A band-filling lower bound for the Kondo lattice model on the zigzag ladder at n = 7/6

Spin-½ electrons move on an infinite one-dimensional lattice. Each site i also has a localized spin ½, labelled i′. The bonds are of two types:
  α (first neighbours): j–(j+1), with t = 1
  β (second neighbours): j–(j+2), with t = 0.8
Each site has four bonds.

  H = −Σ_bonds t T_ij + Σ_sites J_K S_i·S_i′,

with T_ij = Σ_σ (c†_iσ c_jσ + h.c.), n_i = n_i↑ + n_i↓ and S_i the spin at i. Here J_K = 6. There are n = 7/6 electrons per site, and e is the ground-state energy per site. How well does Pauli's principle for composite fermions bound e?

Bounds are rounded outwards (lower ones down, upper ones up). Gaps and percentages come from the printed numbers.

All sites are equivalent, so a ground state averaged over lattice symmetries and spin rotations has ⟨n_iσ⟩ = 7/12. Let F_i = (S_i′·σ)c_i, with σ the Pauli matrices, and y = S_i·S_i′. Summed over spin, c†F = 2y and F†F = (3/4)n_i − 2y. The mean anticommutators are 1 for c and 3/4 − 2⟨y⟩ for F, with no cross term, and ⟨y⟩ ≥ −5/8 makes the latter at most 2. For any μ and λ, H − (μ − 3λ/4)N is a quadratic form in (c, F), and each level ε of the hopping matrix gives it the block [[ε − μ, 1.5 + λ/2], [1.5 + λ/2, λ]]. Since 0 ≤ A†A ≤ {A, A†} for any sum A of these operators, the matching block of occupations lies between 0 and diag(1, 2). Its least energy f is the sum of the negative eigenvalues of that diagonal matrix times the form's block. They solve E² − τE + D = 0, with τ the product's trace and D its determinant. With both spins,
  e ≥ (7/6)μ − 0.875λ + 2 avg f(ε),
where avg is the mean over the levels.

The band is ε = −2 cos k − 1.6 cos 2k. Let w sum the products of t over the walks of j steps from the origin to each site. By j:
    1: 1 on (−1), (1); 0.8 on (−2), (2). Σw² = 3.28.
    2: 3.28 on (0); 1.6 on (−3), (−1), (1), (3); 1 on (−2), (2); 0.64 on (−4), (4). Σw² = 23.8176.
    3: 6.84 on (−1), (1); 6.336 on (−2), (2); 4.8 on (0); 2.92 on (−3), (3); 2.4 on (−4), (4); 1.92 on (−5), (5); 0.512 on (−6), (6). Σw² = 233.37088.
    4: 23.8176 on (0); 18.944 on (−1), (1); 15.744 on (−3), (3); 15.52 on (−2), (2); 10.3184 on (−4), (4); 5.248 on (−5), (5); 3.84 on (−6), (6); 2.048 on (−7), (7); 0.4096 on (−8), (8). Σw² ≈ 2568.8.
    5: 67.088 on (−1), (1); 62.72 on (0); 61.9968 on (−2), (2); 45.192 on (−3), (3); 36.48 on (−4), (4); 28.392 on (−5), (5); 15.8784 on (−6), (6); 8.448 on (−7), (7); 5.12 on (−8), (8); 2.048 on (−9), (9); 0.32768 on (−10), (10). Σw² ≈ 29689.
The moment M_j = avg ε^j is (−1)^j w at the start, and M_2j = Σw². These and longer walks give M_1 = 0, M_2 = 3.28, M_3 = −4.8, M_4 = 23.8176, M_5 = −62.72, M_6 = 233.37088, M_7 = −735.7056 and M_8 ≈ 2568.8. Numbers marked ≈ are rounded from exact fractions, which the later steps use.

A site's |t| add up to 3.6, so x = ε/3.6 lies in [−1, 1], and any polynomial p(x) ≤ f there gives a bound. It suffices that p ≤ 0, p ≤ τ and p² − τp + D ≥ 0, which exact root isolation confirms. The mean of x^j is M_j/3.6^j, shown rounded where it is long.
  μ = 1.5, λ = −0.4: τ = ε − 2.3, D = −0.8ε − 2.18, p = −0.779x² + 2.103x − 3.032, and 2.1 + 2(−3.032 − 0.779 × 41/162) gives e ≥ −4.3584.
  μ = 1.5, λ = −0.4: τ = ε − 2.3, D = −0.8ε − 2.18, p = −0.084x⁶ + 0.123x⁵ + 0.134x⁴ − 0.148x³ − 0.832x² + 2.136x − 3.023, and 2.1 + 2(−3.023 − 0.832 × 41/162 − 0.148 × (−25/243) + 0.134 × 0.14180 + 0.123 × (−0.10373) − 0.084 × 0.10721) gives e ≥ −4.3423.
For the last, with each entry rounded from its exact value:
ε | τ | D | roots | f | p
−3.6 | −5.900 | 0.700 | −5.779, −0.121 | −5.900 | −5.916
−2.7 | −5.000 | −0.020 | −5.004, 0.004 | −5.004 | −5.032
−1.8 | −4.100 | −0.740 | −4.273, 0.173 | −4.273 | −4.277
−0.9 | −3.200 | −1.460 | −3.605, 0.405 | −3.605 | −3.606
0 | −2.300 | −2.180 | −3.021, 0.721 | −3.021 | −3.023
0.9 | −1.400 | −2.900 | −2.541, 1.141 | −2.541 | −2.543
1.8 | −0.500 | −3.620 | −2.169, 1.669 | −2.169 | −2.171
2.7 | 0.400 | −4.340 | −1.893, 2.293 | −1.893 | −1.895
3.6 | 1.300 | −5.060 | −1.691, 2.991 | −1.691 | −1.694

Upper bounds come from trial states. Uncorrelated sites, filled at random so as to minimize just the on-site terms, have energy −3.75. A Fermi sea among frozen local spins (hardly any net spin) gives e ≤ −1.9527. Matrix-product states of bond dimension 16, 40 and 100 give e ≤ −4.1457, −4.1579 and −4.1592, the last with Sᶻ = 1/12 per cell. A gap is the distance from a lower bound to −4.1592, relative to the energy −3.75 + 4.1592 = 0.4092 gained over the uncorrelated sites.

Higher degrees use longer walks:
highest degree allowed | μ | λ | lower bound | gap | seconds
2 | 1.5 | −0.4 | −4.3584 | 49% | 0.1
4 | 1.5 | −0.4 | −4.3584 | 49% | 0.1
6 | 1.5 | −0.4 | −4.3423 | 45% | 0.1
8 | 1.52 | −0.36 | −4.3317 | 42% | 0.2
12 | 1.53 | −0.37 | −4.3313 | 42% | 0.2
16 | 1.53 | −0.37 | −4.3310 | 42% | 0.3
24 | 1.53 | −0.37 | −4.3308 | 42% | 0.7

Bounding the two parts of H separately gives −1.2967 for the free band (at degree 24) and −3.75 for the on-site term, or −5.0467 together, a gap of 217%. The table's last row closes 81% of that. With λ = 0, which leaves out the identity for F†F, degree 24 gives −4.5077 in place of −4.3308.

Anderson's bound instead spreads one cell of H − μN over equivalent terms of an operator h on the sites 0 1 2 3, numbered from 1, and takes its lowest level over all particle numbers. The best weights, at μ = 3.05, round to
  h = −0.62(T_12 + T_34)/2 − 0.38 T_23 − 0.8(T_13 + T_24)/2 + 2.5(S_1·S_1′ + S_4·S_4′)/2 + 3.5(S_2·S_2′ + S_3·S_3′)/2 − 1.34(n_1 + n_4)/2 − 1.71(n_2 + n_3)/2.
With 0, 1, 2, … electrons the lowest levels are about 0.00, −2.68, −4.77, −6.35, −7.838, −7.837, −7.57, −6.94, −6.10. The proved minimum gives e ≥ −7.8379 + 3.05 × 7/6 ≥ −4.2796. A separate certificate, not shown, has less rounded coefficients, and its own minimum over all particle numbers gives −4.2788.
Below, J_K varies, and new upper bounds are from mean-field states or uncorrelated sites.
J_K | separate parts | degree 24 | cluster | upper bound
1.5 | −2.2342 | −1.7987 | −1.8994 | −1.3421
3 | −3.1717 | −2.5858 | −2.5806 | −1.8750
6 | −5.0467 | −4.3308 | −4.2788 | −4.1592
12 | −8.7967 | −7.9892 | −7.9227 | −7.5000
24 | −16.2967 | −15.4337 | −15.3636 | −15.0000
The cluster beats the degree-24 bound at J_K = 3, 6, 12 and 24.

Result: −4.2788 ≤ e ≤ −4.1592, a gap of 29%. The lower bound comes from the separate certificate for the cluster.